Choosing moments to bound the energy of tropone in the Hubbard model

The molecule is C₇H₆O, with the SMILES O=C1C=CC=CC=C1. Its eight heavy atoms, numbered in that order, have one π orbital each, and the eight bonds are 1–2–…–8 and 2–8. The Hamiltonian is H = −t Σ hᵢⱼ + Σ εᵢnᵢ + U Σ nᵢ↑nᵢ↓, where hᵢⱼ = Σσ (c†ᵢσ cⱼσ + h.c.) hops along a bond. Here t = 1 and U = 2, so energies are in units of t. The site energy εᵢ is −1 on oxygen 1, and 0 elsewhere.

E₀ is the lowest energy of this finite lattice model with eight π electrons. Which of nine families of constraints raise a lower bound on it most cheaply?

Bounds are rounded outwards (lower ones down, upper ones up), and in the table of candidates, shares between 1.5% and 2% are rounded down. Unless stated otherwise, gaps and percentages come from the printed numbers.

The Hückel levels are −2.1987, −1.6180, −1.2470, −0.7135, 0.4450, 0.6180, 1.8019 and 1.9122, so eight free electrons close a shell below a gap of 1.1585, at a total of −11.55. With the interaction, the best determinant found gives E₀ ≤ −7.32344, and a Lanczos vector of spin 0 over 4900 determinants gives E₀ ≤ −7.84436. Their difference, 0.52092, serves as the correlation energy.

A ground state makes the matrix ⟨A†B⟩ positive semidefinite for A, B in any list of operators, and has ⟨A†(Σnᵢ − 8)⟩ = 0, so the least ⟨H⟩ under these conditions is a lower bound. The first list has 1, cᵢσ, nᵢ, nᵢ↑nᵢ↓, cᵢ↑cᵢ↓, the spins Sᵢ and their adjoints. Averaging over spin rotations and the symmetry (3↔8, 4↔7, 5↔6) leaves 119 unknown moments, and the bound is −10.89277. No state has the optimal moments found. They make atom 2 empty, single and double with probabilities p₀ = 0.000, p₁ = 1.000 and p₂ = 0.000, for which Cauchy–Schwarz limits √(⟨h₁₂⟩² + ⟨h₂₃⟩² + ⟨h₂₈⟩²) to √(8p₁)(√p₀ + √p₂) = 0.00, yet they have √(1.620² + 0.816² + 0.816²) = 1.99.

At atom 2 the equations of motion are
  [c₂↑, H] = −c₁↑ − c₃↑ − c₈↑ + 2n₂↓c₂↑,
  [n₂↓c₂↑, H] = 2n₂↓c₂↑ − (n₂↓c₁↑ − S⁻₂c₁↓ + c†₁↓c₂↑c₂↓) − (n₂↓c₃↑ − S⁻₂c₃↓ + c†₃↓c₂↑c₂↓) − (n₂↓c₈↑ − S⁻₂c₈↓ + c†₈↓c₂↑c₂↓).
They suggest some of these nine candidates, each taken together with adjoints, spin-rotated images and i ↔ j:
- Hubbard operators: nᵢ↓cᵢ↑ on the 8 atoms
- spin-flip hops: c†ᵢ↑cⱼ↓ on the 8 bonds
- triplet pairs: cᵢ↑cⱼ↑ on the 8 bonds
- spin-dressed electrons: Sᶻᵢcⱼ↑ + S⁻ᵢcⱼ↓ on the 8 bonds
- charge-dressed electrons: nᵢcⱼ↑ on the 8 bonds
- spin-3/2 operators: S⁺ᵢcⱼ↓ on the 8 bonds
- assisted hops: Σσ (nᵢ,−σ − ½)c†ᵢσ cⱼσ on the 8 bonds
- distant hops: c†ᵢσ cₖσ′ on the 9 pairs i, k two bonds apart
- three-site operators: the spin-½ parts of c†cc, one factor per atom, on the 9 connected triples

Each round tries every candidate left. The table gives the share of the remaining gap that it closes, and in brackets the moments that it adds. Of those that close at least 2% and a third of the round's largest share, the best per added moment is kept. A row ends when its family is kept. We stop after six rounds. Figures for sets whose bounds aren't printed use unrounded values.

candidate | round 1 | round 2 | round 3 | round 4 | round 5 | round 6
Hubbard operators | 89% (45)
spin-flip hops | 3% (65) | 0% (56) | 5% (47) | 5% (42) | 4% (8)
triplet pairs | 0% (15) | 0% (15) | 0% (15) | 0% (10) | 0% (0) | 0% (0)
spin-dressed electrons | 0% (117) | 52% (151)
charge-dressed electrons | 54% (117) | 13% (151) | 15% (231)
spin-3/2 operators | 0% (83) | 0% (73) | 10% (40) | 7% (40) | 0% (35) | 0% (35)
assisted hops | 43% (242) | 0% (223) | 1.8% (223) | 0% (191) | 0% (177) | 0% (177)
distant hops | 1% (162) | 0% (153) | 5% (134) | 6% (120) | 0% (90) | 5% (100)
three-site operators | 0% (680) | 14% (829) | 41% (1127) | 56% (1292)

round | added | moments | largest block | seconds for the kept set | E₀ ≥ | gap/correlation energy
1 | Hubbard operators | 164 | 10 | 0.1 | −8.17489 | 63%
2 | spin-dressed electrons | 315 | 19 | 0.2 | −8.00228 | 30%
3 | charge-dressed electrons | 546 | 28 | 0.7 | −7.97789 | 26%
4 | three-site operators | 1838 | 55 | 14 | −7.90274 | 11%
5 | spin-flip hops | 1846 | 55 | 14 | −7.90024 | 11%
6 | distant hops | 1946 | 55 | 15 | −7.89718 | 10%

The spin-dressed electrons work together with the Hubbard operators: they raise the bound by under 0.001 in round 1, but by 0.17261 in round 2. Once the Hubbard operators are in, the gain from charge-dressed electrons falls from 1.638 to 0.043. Leaving one family out of the final set multiplies its gap by 4.0 (Hubbard operators), 2.4 (spin-dressed electrons), 1.72 (charge-dressed electrons), 2.3 (three-site operators), 1.11 (spin-flip hops) and 1.06 (distant hops).

Here are some uncertified moments of the optima found, beside the symmetry-averaged trial state's. Spin correlations are left out where the energy needn't fix them yet.

moment | round 1 | round 2 | round 6 | trial state
⟨n₁⟩ | 1.287 | 1.372 | 1.391 | 1.414
⟨n₂⟩ | 0.923 | 0.921 | 0.913 | 0.907
⟨n₃⟩ | 0.973 | 0.954 | 0.951 | 0.948
⟨n₄⟩ | 0.960 | 0.949 | 0.947 | 0.943
⟨n₅⟩ | 0.962 | 0.951 | 0.950 | 0.949
⟨n₁↑n₁↓⟩ | 0.317 | 0.404 | 0.425 | 0.450
⟨n₂↑n₂↓⟩ | 0.154 | 0.154 | 0.155 | 0.155
⟨n₃↑n₃↓⟩ | 0.115 | 0.133 | 0.142 | 0.150
⟨n₄↑n₄↓⟩ | 0.134 | 0.142 | 0.148 | 0.152
⟨n₅↑n₅↓⟩ | 0.127 | 0.139 | 0.147 | 0.153
⟨h₁₂⟩ | 1.347 | 1.369 | 1.374 | 1.396
⟨h₂₃⟩ | 0.928 | 0.907 | 0.899 | 0.882
⟨h₃₄⟩ | 1.312 | 1.371 | 1.394 | 1.435
⟨h₄₅⟩ | 1.128 | 1.079 | 1.057 | 1.022
⟨h₅₆⟩ | 1.251 | 1.320 | 1.344 | 1.390
⟨S₁·S₂⟩ | – | −0.274 | −0.262 | −0.266
⟨S₂·S₃⟩ | – | −0.139 | −0.113 | −0.102
⟨S₃·S₄⟩ | – | −0.325 | −0.310 | −0.316
⟨S₄·S₅⟩ | – | −0.208 | −0.177 | −0.153

The mean occupations per one-electron orbital, each rounded on its own, are:

level | round 1 | round 2 | round 6 | trial state
−2.1987 | 1.969 | 1.961 | 1.956 | 1.958
−1.6180 | 1.936 | 1.939 | 1.941 | 1.942
−1.2470 | 1.928 | 1.930 | 1.933 | 1.934
−0.7135 | 1.589 | 1.743 | 1.787 | 1.842
0.4450 | 0.326 | 0.183 | 0.146 | 0.097
0.6180 | 0.189 | 0.168 | 0.151 | 0.138
1.8019 | 0.029 | 0.037 | 0.045 | 0.045
1.9122 | 0.034 | 0.038 | 0.041 | 0.045

With the multipliers checked in interval arithmetic, the families kept give −7.89718 ≤ E₀ ≤ −7.84436. For other values of U, here is the bracket with the first list and Hubbard operators, and the share of it that one more family closes.

U | 1 | 4 | 8 | 16
E₀ ≤ | −9.540 | −5.551 | −3.574 | −2.338
E₀ ≥ | −9.629 | −6.351 | −4.429 | −2.910
spin-flip hops | 0% | 0% | 0% | 0%
triplet pairs | 0% | 0% | 0% | 0%
spin-dressed electrons | 49% | 55% | 59% | 63%
charge-dressed electrons | 21% | 16% | 18% | 16%
spin-3/2 operators | 0% | 0% | 0% | 0%
assisted hops | 0% | 0% | 0% | 0%
distant hops | 0% | 0% | 0% | 0%
three-site operators | 15% | 14% | 11% | 5%